Temple's bound for H₆⁵⁺ as a hexagon

Nuclei 1–6, each of charge 1, are fixed in order around a regular hexagon of side 1.5 about the origin of the xy plane, with 1 on the x axis. An electron in ℝ³, at distances r₁, …, r₆ from them, has H = −½Δ − 1/r₁ − … − 1/r₆ in atomic units. We enclose its ground energy E from a trial function's mean ⟨H⟩ and variance σ².

Bounds are rounded outwards (lower ones down, upper ones up), and gaps come from the printed numbers. Each basis's ⟨H⟩ and Eckart's numerator are rounded up, and ρ and Eckart's denominator down.

The point group D₆h makes all 6 sites equivalent. The distances, which the sums use unrounded, are
site | to 1 | to 2 | to 3 | to 4 | to 5 | to 6 | others' charge/distance, summed | ⟨H⟩ in its 1s orbital
1 | 0 | 1.5 | 2.60 | 3 | 2.60 | 1.5 | 2.44 | −2.75

The ground state has no node, so the group leaves it unchanged, and all trial functions below are invariant too. If ρ is at most the next level of that symmetry, then ⟨(H−E)(H−ρ)⟩ ≥ 0, so E ≥ ⟨H⟩ − σ²/(ρ − ⟨H⟩) once ⟨H⟩ < ρ. Birman–Schwinger with N Sturmian shells on each of the 6 sites and a bounded tail certifies these floors under the first three such levels:
N | lowest | second | third | time
2 | −4.01 | −2.66 | −2.48 | 10 ms
4 | −3.39 | −1.87 | −1.61 | 9 ms
6 | −3.36 | −1.82 | −1.54 | 10 ms
8 | −3.35 | −1.82 | −1.53 | 20 ms
12 | −3.35 | −1.81 | −1.53 | 70 ms
20 | −3.340 | −1.808 | −1.520 | 1.0 s
So take ρ = −1.81.

As a first trial function u, add up
10e^(−0.8rᵢ²) + 5e^(−5rᵢ²) for i = 1–6.
With T = −½Δ and V = T − H, normalized u has ⟨T⟩ = 0.82, ⟨V⟩ = 4.03, ‖Tu‖² = 2.083, 2⟨Tu,Vu⟩ = 9.110 and ⟨V²⟩ = 18.020. So ⟨H⟩ is in [−3.21, −3.20] and σ² = ‖Hu‖² − ⟨H⟩² ≈ 2.083 − 9.110 + 18.020 − 10.296, from unrounded integrals, is at most 0.697, which gives E ≥ −3.21 − 0.697/1.39 ≥ −3.72.

Now give each site Gaussians with exponents 0.04×2.5ʲ, j = 0–31 for s, 1–10 for p, 1–6 for d and 2–4 for f, and keep their combinations of that symmetry; the interval integrals take 3.7 s. Temple uses the Ritz vector, and Lehmann's bound is Temple's maximized over the basis, which grows in j or in angular momentum, whichever gives the smaller σ². The split is the percentage of σ² within 0.1 of a site, from 0.1 to 1, and beyond 1 (uncertified).
basis | size | ⟨H⟩ | σ² ≤ | split | Temple | Lehmann | its gap/(−E)
s, j≤3 | 4 | −3.195 | 0.800 | 33/50/17 | −3.78 | −3.66 | 14%
s, j≤6 | 7 | −3.241 | 0.476 | 57/26/17 | −3.58 | −3.52 | 8.4%
s, j≤10 | 11 | −3.243 | 0.231 | 25/40/35 | −3.41 | −3.39 | 4.4%
sp, j≤10 | 21 | −3.3346 | 0.0733 | 72/11/17 | −3.383 | −3.376 | 1.2%
sp, j≤15 | 26 | −3.3346 | 0.0266 | 21/31/48 | −3.353 | −3.345 | 0.31%
spd, j≤15 | 38 | −3.33922 | 0.00687 | 76/9/15 | −3.3438 | −3.3435 | 0.13%
spd, j≤20 | 43 | −3.339223 | 0.00226 | 28/27/45 | −3.34071 | −3.34020 | 0.029%
spdf, j≤20 | 49 | −3.339411 | 0.000757 | 72/10/18 | −3.33991 | −3.33987 | 0.014%
spdf, j≤25 | 54 | −3.339411 | 0.000271 | 22/28/50 | −3.33959 | −3.33956 | 0.0045%
spdf, j≤31 | 60 | −3.339411 | 0.000222 | 5/34/61 | −3.33956 | −3.33952 | 0.0033%
In the last row Temple's bound is 0.000222/1.53 ≈ 0.00015 under ⟨H⟩, and beats the Sturmian floor −3.340.

Raising the top exponent from 37253 to 3.6×10⁶ divides σ² by 3.0 and lifts Temple's bound by 0.0031, while the unrounded ⟨H⟩ moves by 5×10⁻⁹. In the row sp, j≤15, Lehmann's vector cuts Temple's error, measured from −3.339411, 2.4-fold although only 94% of it is the wanted state; 6% is the last row's second Ritz state, at −1.81.

Leaving out some of the 60 functions moves the two unrounded bounds as follows:
left out | ⟨H⟩ rises by | Lehmann falls by
j>10 | 5.1×10⁻⁶ | 0.015
exponents up to 0.1 | 3.8×10⁻⁶ | 1.1×10⁻⁵
p | 0.0055 | 0.00094
d | 0.0035 | 0.0011
f | 0.00019 | 0.00028

With ρ = −2.66 from N = 2, Temple's last gap would be 0.00033 in place of 0.00015. Ignoring symmetry, ρ couldn't exceed the first excited level, about −2.798 (uncertified), which would widen the gap at least 2.8-fold. Lehmann's method with two levels under ρ = −1.52 gives E ≥ −3.33949. Its floor for the second level of this symmetry is no better than the Sturmian one, which, with the second Ritz value, puts that level in [−1.80800, −1.80773], which is [1.53141, 1.53176] above E. By Eckart's inequality, at most (⟨H⟩ − E)/(ρ − E) ≤ 7.9×10⁻⁵/1.52 ≤ 5.2×10⁻⁵ of the last Ritz vector's squared norm lies outside the true state. Altogether −3.33949 ≤ E ≤ −3.339411.